Casimir inequalities for the spin-(3/2, 1, 3/2) Heisenberg three-leg ladder

Each cell n ∈ ℤ has spins aₙ, bₙ and cₙ of lengths 3/2, 1 and 3/2 (ħ = 1), and

H = Σₙ [aₙ·aₙ₊₁ + bₙ·bₙ₊₁ + cₙ·cₙ₊₁ + 2 (aₙ·bₙ + bₙ·cₙ)].

Bound the ground-state energy per cell, e, in exact rationals by adding angular momenta.

Bounds and percentage ranges are rounded outwards (lower ends down, upper ends up). The gap and percentages come from the printed bounds.

Averaged over n, let x = ⟨aₙ·aₙ₊₁ + cₙ·cₙ₊₁⟩/2, y = ⟨bₙ·bₙ₊₁⟩ and z = ⟨aₙ·bₙ + bₙ·cₙ⟩/2, so that e = 2x + y + 4z. A block here is two groups of spins, with one coupling inside each and one between them. The pairs in a group of total length A add up to [A(A + 1) − Σs(s + 1)]/2, and groups of lengths A ≥ B have a scalar product in [−B(A + 1), AB]. A block's lowest level, averaged over its images under the lattice's symmetries, is a linear inequality on the means, and a linear program combines these.

Single bonds give x ≥ −15/4, y ≥ −2 and z ≥ −5/2, so e ≥ −15/2 − 2 − 10 = −39/2 = −19.5.

Blocks of three spins:
- a₂·(a₁ + a₃) ≥ −3/2×(3 + 1), so x ≥ −3 (the last optimum had −15/4).
- b₁·(c₁ + b₂) ≥ −1×(5/2 + 1), so y + z ≥ −7/2 (was −9/2).
- b₁·(a₁ + c₁) ≥ −1×(3 + 1), so z ≥ −2 (was −5/2).
Then e = 2x + (y + z) + 3z ≥ −6 − 7/2 − 6 = −31/2 = −15.5. An optimal point is x = −3, y = −3/2, z = −2.

Blocks of four spins:
- a₂·(a₁ + b₂ + a₃) ≥ −3/2×(4 + 1), so 2x + z ≥ −15/2 (was −8).
- b₁·(a₁ + c₁ + b₂) ≥ −1×(4 + 1), so y + 2z ≥ −5 (was −11/2).
Then e = (2x + z) + (y + 2z) + z ≥ −15/2 − 5 − 2 = −29/2 = −14.5. An optimal point is x = −11/4, y = −1, z = −2. Such blocks of five or six gain nothing in x, y and z alone.

All two-group blocks of up to six among seven consecutive spins (ordered a₁, b₁, c₁, a₂, …), with 10 unknowns, stay at −29/2.

From above, take products of blocks in which two groups at full length are coupled to their least total spin. The projection theorem gives the moments, and a bond between blocks has their product. Periods of 1, 2 and 3 cells were searched.
- Single spins, repeated every two cells: point a₁, c₁, b₂ up and b₁, a₂, c₂ down. Then x = −9/4, y = −1 and z = −3/2, so e ≤ −23/2 = −11.5.
- Pairs: nothing lower was found.
- Up to five spins, repeated every two cells: couple a₁ + c₁ (spin 3) with b₁ to total spin 2, pointing up, so that, for example, ⟨a₁·b₁⟩ = −2, ⟨aᶻ₁⟩ = 4/3 and ⟨bᶻ₁⟩ = −2/3; likewise a₂ + c₂ with b₂, pointing down. Then x = −16/9, y = −4/9 and z = −2, so e ≤ −12.

Numerically, weighted clusters of 7 spins certify e ≥ −14.388 (0.1 s for the best cluster tried), and a matrix-product state of bond dimension 32 certifies e ≤ −13.519 (2 s). The gap between the rational bounds −29/2 and −12 is 2.50, about 18% of |e| ≈ 13.519. By the numerical bounds, the rational lower bound's own error is 4 to 40% of that gap.

The matrix-product state has x = −2.5346, y = −0.9429 and z = −1.8769 (uncertified). Its excess over −29/2, which includes its own error, is the sum of each inequality's slack times its multiplier:

inequality | slack | multiplier | product
2x + z ≥ −15/2 | 0.5539 | 1 | 0.5539
y + 2z ≥ −5 | 0.3033 | 1 | 0.3033
z ≥ −2 | 0.1231 | 1 | 0.1231

These products, from the rounded means, add up to 0.9803.

With coupling J on the z bonds, e = 2x + y + 2Jz. Other blocks then matter too:
- b₂·(b₁ + b₃) ≥ −1×(2 + 1), so y ≥ −3/2.
- b₂·(b₁ + a₂ + c₂ + b₃) ≥ −1×(5 + 1), so y + z ≥ −3.
- b₂·(b₁ + a₂ + b₃) ≥ −1×(7/2 + 1), so 2y + z ≥ −9/2.

J | optimal x, y, z | e ≥
0 to 1 | −3, −3/2, −3/2 | −15/2 − 3J
1 to 4 | −11/4, −1, −2 | −13/2 − 4J